Temple's inequality by Wick ordering in two dimensions

(a) A particle in two dimensions has H = −∇² + V with V = x⁴/4 + y⁴/4 + x²y + 4x² + 4y² (ħ²/2m = 1). E₀ is its lowest energy. Enclose E₀ from the mean and variance of H in a Gaussian.
(b) As in (a), with V = x⁴ + y⁴/4 + x²y + 4x² + 4y².
(c) As in (a), with V = 2x⁴ + y⁴/4 + x²y + 4x² + 4y².

Bounds are rounded outwards (lower ones down, upper ones up), and energy variances are rounded up. Gaps and percentages come from the rounded numbers as printed.

(a) The ground state is unchanged by every reversal of coordinates that keeps V; let E₁ be the next such level. With V₀ = 9x²/4 + 4y²,
  V − V₀ = (1/4)(x² − y²)² + (1/2)(xy + x)² + 5x²/4
V₀'s first such excited state is the one that grows as y times its Gaussian, at 3/2 + 2 + 4 = 15/2, so E₁ ≥ 15/2 = ρ. If E₁ ≥ ρ, then (H − E₀)(H − ρ) ≥ 0, so a state of mean energy η < ρ and variance σ² gives Temple's bounds η − σ²/(ρ − η) ≤ E₀ ≤ η.

If a Gaussian φ² gives x the variance α, the Wick powers :x²: = x² − α, :x³: = x³ − 3αx and :x⁴: = x⁴ − 6αx² + 3α² are orthogonal, with ⟨(:xⁿ:)²⟩ = n!αⁿ. Mixed powers are their products. In them, the constant term of Hφ/φ is η and the rest gives σ².

Take φ = e^(−x² − y²), with variances (1/4, 1/4). Then
  Hφ/φ = x⁴/4 + y⁴/4 + x²y + 4
    = (1/4):x⁴: + (1/4):y⁴: + :x²y: + (3/8):x²: + (3/8):y²: + (1/4):y: + 131/32
  σ² = (1/4)²(3/32) + (1/4)²(3/32) + (1/32) + (3/8)²(1/8) + (3/8)²(1/8) + (1/4)²(1/4) ≤ 0.0938
with 33% of that from :x²y:. So η = 131/32 and E₀ ≥ 131/32 − 0.0938/(15/2 − 131/32) > 4.0662.

Take φ = e^(−21x²/20 − 21y²/20), with variances (5/21, 5/21). Then
  Hφ/φ = x⁴/4 + y⁴/4 + x²y − 41x²/100 − 41y²/100 + 21/5
    = (1/4):x⁴: + (1/4):y⁴: + :x²y: − (37/700):x²: − (37/700):y²: + (5/21):y: + 1002/245
  σ² = (1/4)²(5000/64827) + (1/4)²(5000/64827) + (250/9261) + (37/700)²(50/441) + (37/700)²(50/441) + (5/21)²(5/21) ≤ 0.0508
with 53% of that from :x²y:. So η = 1002/245 and E₀ ≥ 1002/245 − 0.0508/(15/2 − 1002/245) > 4.0748.

So 4.0748 ≤ E₀ ≤ 4.0898, a gap of 0.37% of the zero-point energy. Numerically (uncertified) E₀ ≈ 4.08370. On the same scale the lower bounds 4.0662 and 4.0748 miss it by 0.43% and 0.22%, and the upper bounds 4.0938 and 4.0898 by 0.25% and 0.15%.

(b) With V₀ = 4x² + 4y²,
  V − V₀ = (x² + y/2)² + (1/4)(y² − 1)² + y²/4 − 1/4
V₀'s first such excited state is the one that grows as y times its Gaussian, at 2 + 2 + 4 = 8, so E₁ ≥ 8 − 1/4 = 31/4 = ρ.

Take φ = e^(−x² − y²), with variances (1/4, 1/4). Then
  Hφ/φ = x⁴ + y⁴/4 + x²y + 4
    = :x⁴: + (1/4):y⁴: + :x²y: + (3/2):x²: + (3/8):y²: + (1/4):y: + 271/64
  σ² = (3/32) + (1/4)²(3/32) + (1/32) + (3/2)²(1/8) + (3/8)²(1/8) + (1/4)²(1/4) ≤ 0.446
with 63% of that from :x²:. So η = 271/64 and E₀ ≥ 271/64 − 0.446/(31/4 − 271/64) > 4.1075.

Take φ = e^(−6x²/5 − 21y²/20), with variances (5/24, 5/21). Then
  Hφ/φ = x⁴ + y⁴/4 + x²y − 44x²/25 − 41y²/100 + 9/2
    = :x⁴: + (1/4):y⁴: + :x²y: − (51/100):x²: − (37/700):y²: + (5/24):y: + 39593/9408
  σ² = (625/13824) + (1/4)²(5000/64827) + (125/6048) + (51/100)²(25/288) + (37/700)²(50/441) + (5/24)²(5/21) ≤ 0.104
with 43% of that from :x⁴:. So η = 39593/9408 and E₀ ≥ 39593/9408 − 0.104/(31/4 − 39593/9408) > 4.1790.

So 4.1790 ≤ E₀ ≤ 4.2085, a gap of 0.70% of the zero-point energy. Numerically (uncertified) E₀ ≈ 4.19908. On the same scale the lower bounds 4.1075 and 4.1790 miss it by 2.2% and 0.48%, and the upper bounds 4.2344 and 4.2085 by 0.84% and 0.22%.

(c) With V₀ = 4x² + 4y²,
  V − V₀ = 2(x² − y²/4 − 1/4)² + (1/8)(y² − 1)² + (xy + x/2)² + 3x²/4 − 1/4
V₀'s first such excited state is the one that grows as y times its Gaussian, at 2 + 2 + 4 = 8, so E₁ ≥ 8 − 1/4 = 31/4 = ρ.

Take φ = e^(−3x²/2 − y²), with variances (1/6, 1/4). Then
  Hφ/φ = 2x⁴ + y⁴/4 + x²y − 5x² + 5
    = 2:x⁴: + (1/4):y⁴: + :x²y: − 3:x²: + (3/8):y²: + (1/6):y: + 841/192
  σ² = 2²(1/54) + (1/4)²(3/32) + (1/72) + 3²(1/18) + (3/8)²(1/8) + (1/6)²(1/4) ≤ 0.619
with 81% of that from :x²:. So η = 841/192 and E₀ ≥ 841/192 − 0.619/(31/4 − 841/192) > 4.196.

Take φ = e^(−5x²/4 − y²), with variances (1/5, 1/4). Then
  Hφ/φ = 2x⁴ + y⁴/4 + x²y − 9x²/4 + 9/2
    = 2:x⁴: + (1/4):y⁴: + :x²y: + (3/20):x²: + (3/8):y²: + (1/5):y: + 6939/1600
  σ² = 2²(24/625) + (1/4)²(3/32) + (1/50) + (3/20)²(2/25) + (3/8)²(1/8) + (1/5)²(1/4) ≤ 0.209
with 73% of that from :x⁴:. So η = 6939/1600 and E₀ ≥ 6939/1600 − 0.209/(31/4 − 6939/1600) > 4.275.

So 4.275 ≤ E₀ ≤ 4.337, a gap of 1.4% of the zero-point energy. Numerically (uncertified) E₀ ≈ 4.3249. On the same scale the lower bounds 4.196 and 4.275 miss it by 3.0% and 1.2%, and the upper bounds 4.381 and 4.337 by 1.3% and 0.28%.